A particle in a nonomino

· A · ·
· B C ·
D E F G
H · I ·

A to I are unit squares. Bound the lowest eigenvalue λ of the continuum −∇² in the lettered region, with ψ = 0 on its walls. Where is the coarse lower bound's slack?

Bounds are rounded outwards (lower ones down, upper ones up). Gaps come from the printed bounds.

Enlarging the region lowers λ, so the enclosing 4×4 box gives λ ≥ π²(1/16 + 1/16) ≥ 1.233. Rounding it into a disc of the same area 9 also lowers it (Faber–Krahn), so λ ≥ 2.4048²π/9 ≥ 2.018. Along a wall-to-wall chord of length ℓ, the kinetic energy is at least π²/ℓ² per unit probability. Summed over the axis-parallel chords through a point, 1/ℓ² is 1/16 + 1/9 = 25/144 in E and F; 1/16 + 1/4 = 5/16 in D; 1/9 + 1/4 = 13/36 in B and C; 1/16 + 1 = 17/16 in G; 1/9 + 1 = 10/9 in A and I; 1/4 + 1 = 5/4 in H. So λ ≥ 25π²/144 ≥ 1.713.

The inscribed 2×2 rectangle BCEF gives λ ≤ π²/2 ≤ 4.935. A better trial state mixes the normalized ground states of four rectangles, each extended by zero: u₁ on BCEF (2×2, level 4.935), u₂ on DEFG (4×1, level 10.49), u₃ on ABE (1×3, level 10.97) and u₄ on CFI (1×3, level 10.97). Where they overlap, (∫uᵢuⱼ, ∫∇uᵢ·∇uⱼ) is (0.509, 1.58) for u₁u₂; (0.486, 1.74) for u₁u₃ and u₁u₄; (0.207, 0.356) for u₂u₃; (0.415, 0.712) for u₂u₄. These are rounded to the safe side, and ψ = 10u₁ + 2u₂ + u₃ + u₄ has ∫ψ² ≥ 148.288 and ∫|∇ψ|² ≤ 694.472, so λ ≤ 4.684.

Hersch's method gives each shared edge its own number p, and adds p∫ψ² over that edge to the energy on one side and −p∫ψ² on the other, which changes nothing in total. Each square then separates into intervals with these Robin coefficients at their ends (∞ at walls), and λ is at least the lowest square's level. The table gives each interval's two coefficients and its ground state, with rounded constants and coordinates measured within the square, and adds up the exact levels, each rounded down.

square | x ends: ground state | y ends: ground state | level ≥
A | (∞, ∞): sin(πx) | (−2.5, ∞): sinh(2.46(1−y)) | 9.86 − 6.08 = 3.78
B | (∞, 0.2): sin(1.69x) | (−0.3, 2.5): sin(0.903(1−y) + 0.35) | 2.85 + 0.81 = 3.66
C | (−0.2, ∞): sin(1.43(1−x)) | (−0.4, ∞): sin(1.26(1−y)) | 2.05 + 1.59 = 3.64
D | (∞, −1.6): sinh(1.43x) | (2.5, ∞): sin(2.38(1−y)) | −2.04 + 5.66 = 3.62
E | (1.6, −0.3): sin(0.752x + 0.44) | (∞, 0.3): sin(1.74y) | 0.56 + 3.03 = 3.59
F | (0.3, 2.5): sin(1.31(1−x) + 0.48) | (2.5, 0.4): sin(1.36y + 0.50) | 1.72 + 1.84 = 3.56
G | (−2.5, ∞): sinh(2.46(1−x)) | (∞, ∞): sin(πy) | −6.08 + 9.86 = 3.78
H | (∞, ∞): sin(πx) | (∞, −2.5): sinh(2.46y) | 9.86 − 6.08 = 3.78
I | (∞, ∞): sin(πx) | (∞, −2.5): sinh(2.46y) | 9.86 − 6.08 = 3.78

Hence λ ≥ 3.56, set by F. Subdividing tightens this. Each row below uses the optimal p on its grid for the lower bound, and Rayleigh–Ritz with piecewise biquadratic functions for the upper one. Graded parts grow as 1:3:5:… from both ends.

parts per side | numbers p | functions | lower | upper | gap/upper | time
1 | 9 | 19 | 3.62 | 4.14 | 13% | 4 ms
2 equal | 54 | 109 | 3.76 | 4.07 | 7.6% | 9 ms
4 equal | 252 | 505 | 3.89 | 4.05 | 4.0% | 20 ms
8 equal | 1080 | 2161 | 3.964 | 4.032 | 1.7% | 80 ms
8 graded | 1080 | 2161 | 3.993 | 4.026 | 0.82% | 70 ms
16 graded | 4464 | 8929 | 4.0152 | 4.0244 | 0.23% | 0.5 s

The certificate's 3.56 closes 77% of the gap between Faber–Krahn's 2.018 and the upper bound 4.0244.

With undivided squares, the best p makes all 9 levels equal, and their Lagrange multipliers act as probabilities. On the best trial state the 9 inequalities have a total slack of 4.0244 − 3.62 ≈ 0.40. The shares, uncertified, are:

square | multiplier | trial probability | slack
F | 31.8% | 31.8% | 43.1%
E | 23.0% | 23.9% | 22.3%
B | 21.3% | 21.4% | 14.0%
C | 17.2% | 19.1% | 6.6%
I | 1.8% | 1.2% | 2.6%
G | 1.8% | 1.2% | 2.4%
D | 2.0% | 0.9% | 6.9%
A | 0.8% | 0.5% | 1.8%
H | 0.3% | <0.1% | 0.3%